Cutting a C₂₂H₁₄ hydrocarbon with four hexagons and one heptagon into fragments: lower bounds in the Hubbard model

The molecule is C₂₂H₁₄, with the SMILES C1=Cc2cccc3cccc(c23)-c2ccc3ccccc3c21. Its 22 carbons, numbered in that order, have one π orbital each, and the 26 bonds are 1–2–…–12, 13–14–…–22, 1–22, 3–12, 7–12, 11–13, 13–22 and 16–21. The Hamiltonian is H = −t Σ hᵢⱼ + U Σ nᵢ↑nᵢ↓, where hᵢⱼ = Σσ (c†ᵢσ cⱼσ + h.c.) hops along a bond. Here t = 1 and U = 4, so energies are in units of t.

We bound E₀, the lowest energy of this finite lattice model with 22 π electrons, using interacting pieces of at most seven atoms.

Bounds are rounded outwards (lower ones down, upper ones up), unless marked “about”. Gaps and percentages come from the printed numbers.

From above, the best determinant found, which breaks spin symmetry with |n↑ − n↓| up to 0.77, gives −11.672 and a matrix-product state of bond dimension 300 gives E₀ ≤ −14.481, with a hopping energy of −24.8. For a lower bound, put xᵢ = nᵢ − 1 and qᵢ = xᵢ²/2. Since Σxᵢ = 0, the on-site terms equal 4Σqᵢ, and any multiple μΣxᵢ can be subtracted. If H is cut into pieces, E₀ is at least the sum of their lowest eigenvalues, each taken over all electron numbers N and spins S (Anderson's bound).

Start with the stars (an atom and its neighbours). Each term is shared equally among those of the 22 pieces that contain it. Here μ = 0. Like pieces share a row.

piece | how many | N, S | energy ≥
−(1/2)(h₁₂ + h₂₃) + (4/3)(q₁ + q₂) + q₃ | 10 | 3, 1/2 | −0.8247
−(1/2)(h₁,₂₂ + h₁₃,₂₂ + h₂₁,₂₂) + (4/3)q₁ + q₁₃ + q₂₁ + q₂₂ | 4 | 4, 1 | −1.1430
−(1/2)(h₂₃ + h₃₄ + h₃,₁₂) + (4/3)(q₂ + q₄) + q₃ + q₁₂ | 3 | 4, 1 | −1.1152
−(1/2)(h₃,₁₂ + h₇,₁₂ + h₁₁,₁₂) + q₃ + q₇ + q₁₁ + q₁₂ | 1 | 4, 1 | −1.1701
−(1/2)(h₄₅ + h₅₆) + (4/3)(q₄ + q₅ + q₆) | 4 | 3, 1/2 | −0.7932

So E₀ ≥ −10×0.8247 − 4×1.1430 − 3×1.1152 − 1.1701 − 4×0.7932 = −20.5075. The pieces' ground states disagree: ⟨h₁,₂₂⟩ is 0.99 in {1, 13, 21, 22} but 1.32 in {1, 2, 22} (the trial state has 0.69), and ⟨q₁₂⟩ is 0.091 in {10, 11, 12, 13} but 0.187 in {3, 7, 11, 12} (the trial state has 0.136). Moving a little of a term to the piece where it contributes the higher energy raises the sum.

The next table tunes the shares, then adds a free-electron piece that spans the whole graph (its minimum is −Σ|one-electron levels|), and then lets overlapping pieces trade terms Sᵢ·Sⱼ, xᵢxⱼ and longer hops that cancel in the sum. Each entry has its own tuned μ.

pieces | how many | atoms in each | equal | tuned | free piece | trades | gap/hopping energy | seconds
bonds | 26 | 2 | −34.55 | −34.47 | −25.65 | −25.65 | 45% | 6.9
stars | 22 | 3–4 | −20.51 | −17.90 | −17.90 | −17.73 | 13% | 12
connected triples | 38 | 3 | −22.73 | −20.72 | −20.09 | −20.06 | 22% | 27
hexagons and heptagons | 5 | 6–7 | −18.30 | −18.17 | −17.92 | −17.82 | 13% | 63
connected sets of four | 65 | 4 | −22.66 | −17.41 | −17.41 | −16.78 | 9.3% | 300
bonds with all their neighbours | 26 | 4–6 | −20.09 | −16.98 | −16.98 | −16.23 | 7.1% | 170

For the bonds with all their neighbours, the three steps remove 55%, 0% and 13% of the equal shares' gap. The stars end above the hexagons and heptagons, although the latter have up to seven atoms. Without the free piece, the tuned bonds do worse than simply dropping U, which gives about −30.73.

Here is a whole certificate on the hexagons and heptagons, with the shares from the column “free piece” rounded. Here μ = 0. A piece's slack is its mean in the trial state less its bound.

piece | copies | N, S | energy ≥ | slack
−h₁₂ − 0.8h₁,₂₂ − 0.9h₂₃ − 0.6(h₃,₁₂ + h₁₁,₁₂ + h₁₁,₁₃) − 0.5h₁₃,₂₂ + 4(q₁ + q₂) + 2.2q₃ + 2.5(q₁₁ + q₂₂) + 1.5q₁₂ + 1.9q₁₃ | 1 | 7, 1/2 | −2.957 | 0.828
−0.9(h₃₄ + h₆₇) − 0.3h₃,₁₂ − (h₄₅ + h₅₆) − 0.4h₇,₁₂ + 1.8q₃ + 4(q₄ + q₅ + q₆) + 2q₇ + 1.4q₁₂ | 1 | 6, 0 | −2.883 | 0.403
−0.9h₇₈ − 0.4h₇,₁₂ − (h₈₉ + h₉,₁₀) − 0.8h₁₀,₁₁ − 0.2h₁₁,₁₂ + 2q₇ + 4(q₈ + q₉ + q₁₀) + 1.5q₁₁ + 1.1q₁₂ | 1 | 6, 0 | −2.736 | 0.354
−0.8(h₁₃,₁₄ + h₁₅,₁₆) − 0.3h₁₃,₂₂ − 0.9h₁₄,₁₅ − 0.5(h₁₆,₂₁ + h₂₁,₂₂) + 2.1q₁₃ + 4(q₁₄ + q₁₅) + 2.2q₁₆ + 2.4q₂₁ + 1.5q₂₂ | 1 | 6, 0 | −2.290 | 0.586
−0.8h₁₆,₁₇ − 0.3h₁₆,₂₁ − (h₁₇,₁₈ + h₁₈,₁₉ + h₁₉,₂₀) − 0.7h₂₀,₂₁ + 1.8q₁₆ + 4(q₁₇ + q₁₈ + q₁₉ + q₂₀) + 1.6q₂₁ | 1 | 6, 0 | −2.950 | 0.308
−0.2(h₁,₂₂ + h₇,₁₂ + h₁₀,₁₁ + h₁₁,₁₂ + h₁₃,₁₄ + h₁₃,₂₂ + h₁₅,₁₆ + h₁₆,₁₇ + h₁₆,₂₁) − 0.1(h₂₃ + h₃₄ + h₃,₁₂ + h₆₇ + h₇₈ + h₁₄,₁₅) − 0.4h₁₁,₁₃ − 0.3h₂₀,₂₁ − 0.5h₂₁,₂₂ | 1 | free | −4.169 | 1.026

So E₀ ≥ −2.957 − 2.883 − 2.736 − 2.290 − 2.950 − 4.169 = −17.985. The slacks add up to 3.505, which is this certificate's gap up to rounding, and 29% of that lies in the free piece. The best entry in the table of all the cuts gives −16.23 ≤ E₀ ≤ −14.481.